Ground-state phase diagram of the Ising model on the rectangular lattice

The infinite rectangular lattice consists of the integer points (x, y), with metric R² = x² + 2y². Each site has a spin σ = ±1, and H = Σ J σᵢσⱼ, counting each pair once, with couplings labelled by symmetry class.

class | R² | example | pairs per site
1 | 1 | (0,0) to (1,0) | 1
2 | 2 | (0,0) to (0,1) | 1
5 | 6 | (0,0) to (2,1) | 2
8 | 11 | (0,0) to (3,1) | 2

Bound the ground-state energy per site, E₀, for all real J₁, J₂, J₅ and J₈.

With spatial averages C = ⟨σᵢσⱼ⟩, the energy per site is E = J₁C₁ + J₂C₂ + 2J₅C₅ + 2J₈C₈. An inequality that holds in every state of a small cluster can be averaged over all the cluster's symmetry images. That makes it a linear constraint on these moments in any configuration, periodic or not. Below, a, b, c, … are the values on a cluster's sites, in order, and brackets give the classes of their pairs.

On the triangle a (0,0), b (1,0), c (3,1) [ab in class 1; bc in 5; ac in 8], ⟨(a−b+c)²⟩ = 3 − 2C₁ − 2C₅ + 2C₈ ≥ 1, as the sum is odd, so L₁ = 1 − C₁ − C₅ + C₈ ≥ 0.
On the sites of L₁, (b+c−a)² ≥ 1 gives L₂ = 1 − C₁ + C₅ − C₈ ≥ 0.
On the sites of L₁, (a+b−c)² ≥ 1 gives L₃ = 1 + C₁ − C₅ − C₈ ≥ 0.
On the sites of L₁, (a+b+c)² ≥ 1 gives L₄ = 1 + C₁ + C₅ + C₈ ≥ 0.
On the parallelogram a (1,1), b (0,1), c (0,0), d (−1,0) [ab, cd in 1; bc in 2; da in 5], one of a = b, b = c, c = d, d ≠ a must fail. Their failure rates obey 2(1 − C₁)/2 + (1 − C₂)/2 + (1 + C₅)/2 ≥ 1, or L₅ = 2 − 2C₁ − C₂ + C₅ ≥ 0.
On the parallelogram a (0,0), b (−1,0), c (1,1), d (0,1) [ab, cd in 1; da in 2; bc in 5], one of a = b, b = c, c = d, d ≠ a must fail. Their failure rates obey 2(1 − C₁)/2 + (1 − C₅)/2 + (1 + C₂)/2 ≥ 1, or L₆ = 2 − 2C₁ + C₂ − C₅ ≥ 0.
On the parallelogram a (0,1), b (0,0), c (−1,0), d (1,1) [bc, da in 1; ab in 2; cd in 5], one of a = b, b ≠ c, c ≠ d, d ≠ a must fail. Their failure rates obey (1 − C₂)/2 + 2(1 + C₁)/2 + (1 + C₅)/2 ≥ 1, or L₇ = 2 + 2C₁ − C₂ + C₅ ≥ 0.
On the parallelogram a (1,1), b (−1,0), c (0,0), d (0,1) [bc, da in 1; cd in 2; ab in 5], one of a = b, b ≠ c, c ≠ d, d ≠ a must fail. Their failure rates obey (1 − C₅)/2 + 2(1 + C₁)/2 + (1 + C₂)/2 ≥ 1, or L₈ = 2 + 2C₁ + C₂ − C₅ ≥ 0.

These, with the obvious 1 + C₂ ≥ 0 and 1 − C₂ ≥ 0, enclose a polytope with 10 vertices. As E is linear, its least value at a vertex bounds E₀ from below.

vertex | k with Lₖ = 0 | C₁ | C₂ | C₅ | C₈ | E
I | 1, 2, 3, 5, 6 | 1 | 1 | 1 | 1 | J₁ + J₂ + 2J₅ + 2J₈
II | 1, 2, 4, 5, 6 | 1 | −1 | −1 | −1 | J₁ − J₂ − 2J₅ − 2J₈
III | 1, 3, 4, 7, 8 | −1 | 1 | 1 | −1 | J₂ + 2J₅ − J₁ − 2J₈
IV | 2, 3, 4, 7, 8 | −1 | −1 | −1 | 1 | 2J₈ − J₁ − J₂ − 2J₅
V | 2, 3, 7 | −1/3 | 1 | −1/3 | 1 | (3J₂ + 6J₈ − J₁ − 2J₅)/3
VI | 2, 4, 5, 7 | 0 | 1 | −1 | 0 | J₂ − 2J₅
VII | 1, 3, 6, 8 | 0 | −1 | 1 | 0 | 2J₅ − J₂
VIII | 1, 4, 5 | 1/3 | 1 | −1/3 | −1 | (J₁ + 3J₂ − 2J₅ − 6J₈)/3
IX | 2, 3, 6 | 1/3 | −1 | 1/3 | 1 | (J₁ − 3J₂ + 2J₅ + 6J₈)/3
X | 1, 4, 8 | −1/3 | −1 | 1/3 | −1 | (2J₅ − J₁ − 3J₂ − 6J₈)/3

Periodic structures realize these:
I: σ = +1 everywhere.
II: σ = −1 only where y ≡ 0 mod 2 (2-site cell).
III: σ = −1 only where x ≡ 0 mod 2 (2-site cell).
IV: σ = −1 only where x + y ≡ 0 mod 2 (2-site cell).
V: σ = −1 only where x ≡ 0 mod 3 (3-site cell).
VI: σ = −1 only where x ≡ 0, 1 mod 4 (4-site cell).
VII: σ = −1 only where x + 2y ≡ 0, 1 mod 4 (4-site cell).
VIII: σ = −1 only where x ≡ 0, 1, 2 mod 6 (6-site cell).
IX: σ = −1 only where x + 3y ≡ 0, 1, 2 mod 6 (6-site cell).
X: σ = −1 only where 2x + 3y ≡ 0, 1, 2 mod 6 (6-site cell).

As all 10 are realized, the bound is always exact. A realized vertex is a ground state wherever no adjacent vertex (in brackets) is lower, for example:
VIII: J₁ + 4J₅ + 6J₈ ≥ 0 (I), J₁ ≥ 3J₂ + 2J₅ (II), 2J₅ ≥ J₁ (III), 6J₈ ≥ J₁ + 4J₅ (VI).
IX: J₁ + 3J₂ + 2J₅ ≥ 0 (I), J₁ ≥ 4J₅ + 6J₈ (II), J₁ + 2J₅ ≤ 0 (IV), 4J₅ ≥ J₁ + 6J₈ (VII).
X: J₁ ≥ 2J₅ (II), 3J₂ + 2J₅ ≥ J₁ (III), 6J₈ ≥ J₁ + 4J₅ (IV), J₁ + 4J₅ + 6J₈ ≥ 0 (VII).

The last table starts from the box in which each moment has its own range, and admits the Lₖ by cluster size. It counts the region's vertices and those that a structure realizes. The searches whose results were kept took 0.5 s.

inequalities | vertices | realized | relative volume
none | 16 | 4 | 3.60
up to 3 sites | 8 | 4 | 1.20
up to 4 sites | 10 | 10 | 1.00